Both sides of a second-order energy for a well between two plateaus

(a) A particle on the line has H = −d²/dx² + V with V = 6 tanh²x + 2 tanh x (ħ²/2m = 1). E₀ is its lowest energy. Put t = tanh x ∈ (−1, 1), so that t′ = 1 − t² and V = 6t² + 2t, which tends to 4 on the left and 8 on the right. Adding εO to V, with O = t − t² and small ε > 0, changes E₀ by ε⟨O⟩ − ε²χ to second order. Enclose χ.
(b) A particle on the line has H = −d²/dx² + V with V = 12 tanh²x + 3 tanh x (ħ²/2m = 1). Put t = tanh x ∈ (−1, 1), so that t′ = 1 − t² and V = 12t² + 3t, which tends to 9 on the left and 15 on the right. The rest is as in (a).
(c) A particle on the line has H = −d²/dx² + V with V = 42 tanh²x + 6 tanh x (ħ²/2m = 1). Put t = tanh x ∈ (−1, 1), so that t′ = 1 − t² and V = 42t² + 6t, which tends to 36 on the left and 48 on the right. The rest is as in (a).

Bounds are rounded outwards (lower ones down, upper ones up). Percentages come from the rounded numbers as printed.

(a) This is the Rosen–Morse problem, with the state φ = e^(−x/2) sech²x and a gap Δ = 9/4 above it. Averaging over the normalized φ², (n + 4)⟨tⁿ⁺¹⟩ = n⟨tⁿ⁻¹⟩ − ⟨tⁿ⟩, so ⟨t⟩ = −1/4, ⟨t²⟩ = 1/4, ⟨t³⟩ = −1/8 and ⟨t⁴⟩ = 1/8. Then Q = O − ⟨O⟩ = −t² + t + 1/2 has the variance ⟨t⁴ − 2t³ + t + 1/4⟩ = 1/8 + 1/4 − 1/4 + 1/4 = 3/8, and χ = (Qφ, (H − E₀)⁻¹Qφ) ≤ ⟨Q²⟩/Δ = 1/6 < 0.167.

For any g let J = 2⟨gQ⟩ − ⟨g′²⟩, with g′ = dg/dx, and Rφ = Qφ − (H − E₀)gφ. Then ⟨R⟩ = 0 and χ − J = (Rφ, (H − E₀)⁻¹Rφ), so J ≤ χ ≤ J + ⟨R²⟩/Δ.

Take g = 2t/5, so that R = 12t³/5 − 3t²/5 − 7t/5 + 1/10. With ⟨t⁵⟩ = −5/64 and ⟨t⁶⟩ = 5/64 as well,
  ⟨gQ⟩ = ⟨−2t³/5 + 2t²/5 + t/5⟩ = 1/20 + 1/10 − 1/20 = 1/10
  ⟨g′²⟩ = ⟨4t⁴/25 − 8t²/25 + 4/25⟩ = 1/50 − 2/25 + 4/25 = 1/10
  ⟨R²⟩ = ⟨144t⁶/25 − 72t⁵/25 − 159t⁴/25 + 54t³/25 + 46t²/25 − 7t/25 + 1/100⟩ = 9/20 + 9/40 − 159/200 − 27/100 + 23/50 + 7/100 + 1/100 = 3/20
so χ ≥ 1/5 − 1/10 = 1/10 = 0.1 and χ ≤ 1/10 + 1/15 = 1/6 < 0.167.

Take g = t/3 − t²/6, so that R = −7t⁴/3 + 5t³/3 + 2t² − 2t/3 − 1/6. With ⟨t⁷⟩ = −7/128 and ⟨t⁸⟩ = 7/128 as well,
  ⟨gQ⟩ = ⟨t⁴/6 − t³/2 + t²/4 + t/6⟩ = 1/48 + 1/16 + 1/16 − 1/24 = 5/48
  ⟨g′²⟩ = ⟨t⁶/9 − 2t⁵/9 − t⁴/9 + 4t³/9 − t²/9 − 2t/9 + 1/9⟩ = 5/576 + 5/288 − 1/72 − 1/18 − 1/36 + 1/18 + 1/9 = 55/576
  ⟨R²⟩ = ⟨49t⁸/9 − 70t⁷/9 − 59t⁶/9 + 88t⁵/9 + 23t⁴/9 − 29t³/9 − 2t²/9 + 2t/9 + 1/36⟩ = 343/1152 + 245/576 − 295/576 − 55/72 + 23/72 + 29/72 − 1/18 − 1/18 + 1/36 = 11/128
so χ ≥ 5/24 − 55/576 = 65/576 > 0.112 and χ ≤ 65/576 + 11/288 = 29/192 < 0.152.

So 0.112 ≤ χ ≤ 0.152, a gap of 31% of χ itself. Numerically (uncertified) χ ≈ 0.1300. On the same scale the lower bounds 0.100 and 0.112 miss it by 23% and 14%, and the upper bounds 0.167, 0.167 and 0.152 by 28%, 28% and 17%.

(b) This is the Rosen–Morse problem, with the state φ = e^(−x/2) sech³x and a gap Δ = 75/16 above it. Averaging over the normalized φ², (n + 6)⟨tⁿ⁺¹⟩ = n⟨tⁿ⁻¹⟩ − ⟨tⁿ⟩, so ⟨t⟩ = −1/6, ⟨t²⟩ = 1/6, ⟨t³⟩ = −1/16 and ⟨t⁴⟩ = 1/16. Then Q = O − ⟨O⟩ = −t² + t + 1/3 has the variance ⟨t⁴ − 2t³ + t²/3 + 2t/3 + 1/9⟩ = 1/16 + 1/8 + 1/18 − 1/9 + 1/9 = 35/144, and χ = (Qφ, (H − E₀)⁻¹Qφ) ≤ ⟨Q²⟩/Δ = 7/135 < 0.0519.

Take g = t/4, so that R = 2t³ − 3t²/4 − t + 1/12. With ⟨t⁵⟩ = −1/32 and ⟨t⁶⟩ = 1/32 as well,
  ⟨gQ⟩ = ⟨−t³/4 + t²/4 + t/12⟩ = 1/64 + 1/24 − 1/72 = 25/576
  ⟨g′²⟩ = ⟨t⁴/16 − t²/8 + 1/16⟩ = 1/256 − 1/48 + 1/16 = 35/768
  ⟨R²⟩ = ⟨4t⁶ − 3t⁵ − 55t⁴/16 + 11t³/6 + 7t²/8 − t/6 + 1/144⟩ = 1/8 + 3/32 − 55/256 − 11/96 + 7/48 + 1/36 + 1/144 = 161/2304
so χ ≥ 25/288 − 35/768 = 95/2304 > 0.0412 and χ ≤ 95/2304 + 161/10800 = 9701/172800 < 0.0562.

Take g = t/6 − t²/6, so that R = −3t⁴ + t³ + 5t²/2 − 1/6. With ⟨t⁷⟩ = −7/384 and ⟨t⁸⟩ = 7/384 as well,
  ⟨gQ⟩ = ⟨t⁴/6 − t³/3 + t²/9 + t/18⟩ = 1/96 + 1/48 + 1/54 − 1/108 = 35/864
  ⟨g′²⟩ = ⟨t⁶/9 − t⁵/9 − 7t⁴/36 + 2t³/9 + t²/18 − t/9 + 1/36⟩ = 1/288 + 1/288 − 7/576 − 1/72 + 1/108 + 1/54 + 1/36 = 7/192
  ⟨R²⟩ = ⟨9t⁸ − 6t⁷ − 14t⁶ + 5t⁵ + 29t⁴/4 − t³/3 − 5t²/6 + 1/36⟩ = 21/128 + 7/64 − 7/16 − 5/32 + 29/64 + 1/48 − 5/36 + 1/36 = 49/1152
so χ ≥ 35/432 − 7/192 = 77/1728 > 0.0445 and χ ≤ 77/1728 + 49/5400 = 2317/43200 < 0.0537.

So 0.0445 ≤ χ ≤ 0.0519, a gap of 15% of χ itself. Numerically (uncertified) χ ≈ 0.04875. On the same scale the lower bounds 0.0412 and 0.0445 miss it by 15% and 8.7%, and the upper bounds 0.0519, 0.0562 and 0.0537 by 6.5%, 15% and 10%.

(c) This is the Rosen–Morse problem, with the state φ = e^(−x/2) sech⁶x and a gap Δ = 1089/100 above it. Averaging over the normalized φ², (n + 12)⟨tⁿ⁺¹⟩ = n⟨tⁿ⁻¹⟩ − ⟨tⁿ⟩, so ⟨t⟩ = −1/12, ⟨t²⟩ = 1/12, ⟨t³⟩ = −1/56 and ⟨t⁴⟩ = 1/56. Then Q = O − ⟨O⟩ = −t² + t + 1/6 has the variance ⟨t⁴ − 2t³ + 2t²/3 + t/3 + 1/36⟩ = 1/56 + 1/28 + 1/18 − 1/36 + 1/36 = 55/504, and χ = (Qφ, (H − E₀)⁻¹Qφ) ≤ ⟨Q²⟩/Δ = 125/12474 < 0.01003.

Take g = t/12, so that R = 7t³/6 − 11t²/12 − t/6 + 1/12. With ⟨t⁵⟩ = −5/896 and ⟨t⁶⟩ = 5/896 as well,
  ⟨gQ⟩ = ⟨−t³/12 + t²/12 + t/72⟩ = 1/672 + 1/144 − 1/864 = 11/1512
  ⟨g′²⟩ = ⟨t⁴/144 − t²/72 + 1/144⟩ = 1/8064 − 1/864 + 1/144 = 143/24192
  ⟨R²⟩ = ⟨49t⁶/36 − 77t⁵/36 + 65t⁴/144 + t³/2 − t²/8 − t/36 + 1/144⟩ = 35/4608 + 55/4608 + 65/8064 − 1/112 − 1/96 + 1/432 + 1/144 = 121/6912
so χ ≥ 11/756 − 143/24192 = 209/24192 > 0.00863 and χ ≤ 209/24192 + 25/15552 = 2231/217728 < 0.01025.

So 0.00863 ≤ χ ≤ 0.01003, a gap of 14% of χ itself. Numerically (uncertified) χ ≈ 0.009698. On the same scale the lower bound misses it by 11%, and the upper bounds 0.01003 and 0.01025 by 3.4% and 5.7%.